Band minimum with Rashba spin–orbit coupling, in a hexagonal lattice with plane group p6

A spin-½ particle in the infinite plane has H = p² + 0.8 p₁σy − 0.8 p₂σx + V, where p₁ and p₂ are the components of −i∇ along ∇x and across it (on the side of ∇y), and

V = 0.4 C₁ − 0.2 C₂ + 0.2 C₃
C₁ = cos x + cos y + cos(x − y)
C₂ = cos 2x + cos 2y + cos(2x − 2y)
C₃ = cos(3x − y) + cos(2x − 3y) + cos(x + 2y)

The coordinates are the phases bᵢ·r of the cell's reciprocal basis, so ∇² = ∂x² + ∂x∂y + ∂y², with energies in units of ħ²b₁²/2m. Reciprocal vectors G = (h, j) have integer entries, and |G|² = h² + hj + j². Bound its least energy E₁ over all Bloch vectors.

Bounds are rounded outwards (lower ones down, upper ones up), and squared distances are rounded up. Percentages come from the printed numbers.

Term by term V ≥ −(0.4×3 + 0.2×3 + 0.2×3) = −2.4, and subdividing the cell proves V ≥ v = −1.21. First bound E₀, the least energy of p² + V, whose eigenfunction is positive and so fully symmetric.

function | t = p² | mean square
f₁ = 1 | 0 | 1
f₂ = cos x + cos y + cos(x − y) | 1 | 3/2
f₃ = cos(2x − y) + cos(x − 2y) + cos(x + y) | 3 | 3/2
f₄ = cos 2x + cos 2y + cos(2x − 2y) | 4 | 3/2
f₅ = cos(3x − y) + cos(2x − 3y) + cos(x + 2y) | 7 | 3/2
f₆ = cos(3x − 2y) + cos(2x + y) + cos(x − 3y) | 7 | 3/2
f₇ = cos 3x + cos 3y + cos(3x − 3y) | 9 | 3/2
f₈ = cos(4x − 2y) + cos(2x − 4y) + cos(2x + 2y) | 12 | 3/2
f₉ = cos(4x − y) + cos(3x − 4y) + cos(x + 3y) | 13 | 3/2

C₁f₁ = f₂
C₂f₁ = f₄
C₃f₁ = f₅
Vf₁ = 0.4 f₂ − 0.2 f₄ + 0.2 f₅
C₁f₂ = (3/2) f₁ + f₂ + f₃ + (1/2) f₄
C₂f₂ = (1/2) f₂ + f₃ + (1/2) f₅ + (1/2) f₆ + (1/2) f₇
C₃f₂ = (1/2) f₃ + (1/2) f₄ + (1/2) f₆ + (1/2) f₇ + (1/2) f₈ + (1/2) f₉
Vf₂ = 0.6 f₁ + 0.3 f₂ + 0.3 f₃ + 0.3 f₄ − 0.1 f₅ + 0.1 f₈ + 0.1 f₉

Orthogonal to f₁ and f₂, p² + V ≥ t + v ≥ 3 − 1.21 = 1.79. So E = −0.217 is a lower bound if the Schur complement of p² + V − E on f₁ and f₂ is nonnegative. Each other function lowers that by at most the product of its couplings over t + v − E, which leaves [[a, b], [b, c]], with
a = 0.217 − 0.06/3.007 − 0.06/6.007 ≥ 0.187
c = 2.2755 − 0.135/2.007 − 0.135/3.007 − 0.015/6.007 − 0.015/11.007 − 0.015/12.007 ≥ 2.1582
|b| = |0.6 + 0.09/3.007 + 0.03/6.007| ≤ 0.635
As a > 0 and ac ≥ b², E₀ ≥ −0.217. From above, f₁ + u f₂ has energy (1.2 u + 1.95 u²)/(1 + 1.5 u²), and u = −0.27 gives E₀ ≤ −0.163. More functions give −0.2033 ≤ E₀ ≤ −0.2032.

Without V the least energy is min [p² − 0.8 |p|] = −0.16, so E₁ ≥ −1.370. Multiplying the minimizing spinor plane wave by that eigenfunction gives E₁ ≤ E₀ − 0.16 ≤ −0.363. Completing squares, H = (p₁ + 0.4σy)² + (p₂ − 0.4σx)² − 0.32 + V. A gauge field, even a matrix one, can't bring the kinetic energy below that of the spinor's modulus, so this diamagnetic inequality gives E₁ ≥ E₀ − 0.32 ≥ −0.524. Or give a share s of p² to the spin terms and the rest to V, and add the two parts' least energies. These rows include the best of s = 0.1, 0.2, …, 0.9:

s | spin part ≥ | lattice part ≥ | E₁ ≥
0.4 | −0.400 | −0.286 | −0.686
0.6 | −0.267 | −0.359 | −0.626
0.8 | −0.200 | −0.497 | −0.697

V's symmetries, with the spin turned to match, and time reversal leave 1/6 of the zone, a triangle with corners Γ = (0, 0), K′ = (2/3, −1/3) and K = (1/3, 1/3). Keep 146 spinor waves, and use H ≥ p² − 0.8 |p| − 1.21 on the rest, with |p| ≥ |G| − max |k|, in a Schur complement at energy 0.4, to get a lower matrix. Cut the domain into cells, and let μ be the lower matrix's least eigenvalue at k, which is at most the lowest band there. For any point c, μ − |k − c|² is concave in k, so its least value at the corners bounds the whole cell. With rounded entries, eight triangles give E₁ ≥ −0.446:

corners | μ there | c | squared distance to c | least difference
Γ, (1/3, −1/6), (1/6, 1/6) | −0.273, −0.396, −0.396 | (0.25, 0) | 0.063, 0.021, 0.021 | −0.417
(1/6, 1/6), (1/3, −1/6), (1/3, 1/12) | −0.396, −0.396, −0.409 | (0.3, 0) | 0.024, 0.024, 0.011 | −0.420
(1/6, 1/6), (1/3, 1/12), K | −0.396, −0.409, −0.440 | (0.3, 0.29) | 0.050, 0.037, 0.005 | −0.446
(1/3, −1/6), (1/2, −1/4), (1/2, 0) | −0.396, −0.428, −0.398 | (0.5, −0.18) | 0.026, 0.005, 0.033 | −0.433
(1/3, −1/6), (1/2, 0), (1/3, 1/12) | −0.396, −0.398, −0.409 | (0.37, −0.04) | 0.023, 0.024, 0.013 | −0.422
(1/3, 1/12), (5/12, 1/6), K | −0.409, −0.429, −0.440 | (0.33, 0.27) | 0.035, 0.010, 0.005 | −0.445
(1/3, 1/12), (1/2, 0), (5/12, 1/6) | −0.409, −0.398, −0.429 | (0.42, 0.16) | 0.021, 0.020, 0.001 | −0.430
(1/2, −1/4), K′, (1/2, 0) | −0.428, −0.440, −0.398 | (0.63, −0.25) | 0.017, 0.006, 0.047 | −0.446

Ritz's value at K′ gives E₁ ≤ −0.439308. The slack is the distance to the best upper bound, as a share of E₀ − E₁ ≈ 0.236. Now bisect the worst cell repeatedly, each half keeping its parent's bound if that is better. Here the corner values and distances aren't rounded.

method | E₁ ≥ | slack | time
diamagnetic | −0.524 | 36% | –
sharing, s = 0.6 | −0.626 | 79% | –
one triangle | −0.523 | 35% | 24 ms
eight triangles | −0.4445 | 2.2% | 0.3 s
30 triangles | −0.439365 | 0.024% | 1.0 s

So −0.439365 ≤ E₁ ≤ −0.439308. At Γ the band is at least −0.273, so the minimum isn't there. The spin terms gain between 1.47 and 1.48 times what they do without V. At other couplings:

spin–orbit terms times | E₀ − E₁ | without V | a near-best k
0.5 | [0.047, 0.048] | 0.040 | (0.24, −0.12)
1 | [0.236, 0.237] | 0.160 | (0.67, −0.33)
1.5 | [0.483, 0.484] | 0.360 | (0.67, −0.33)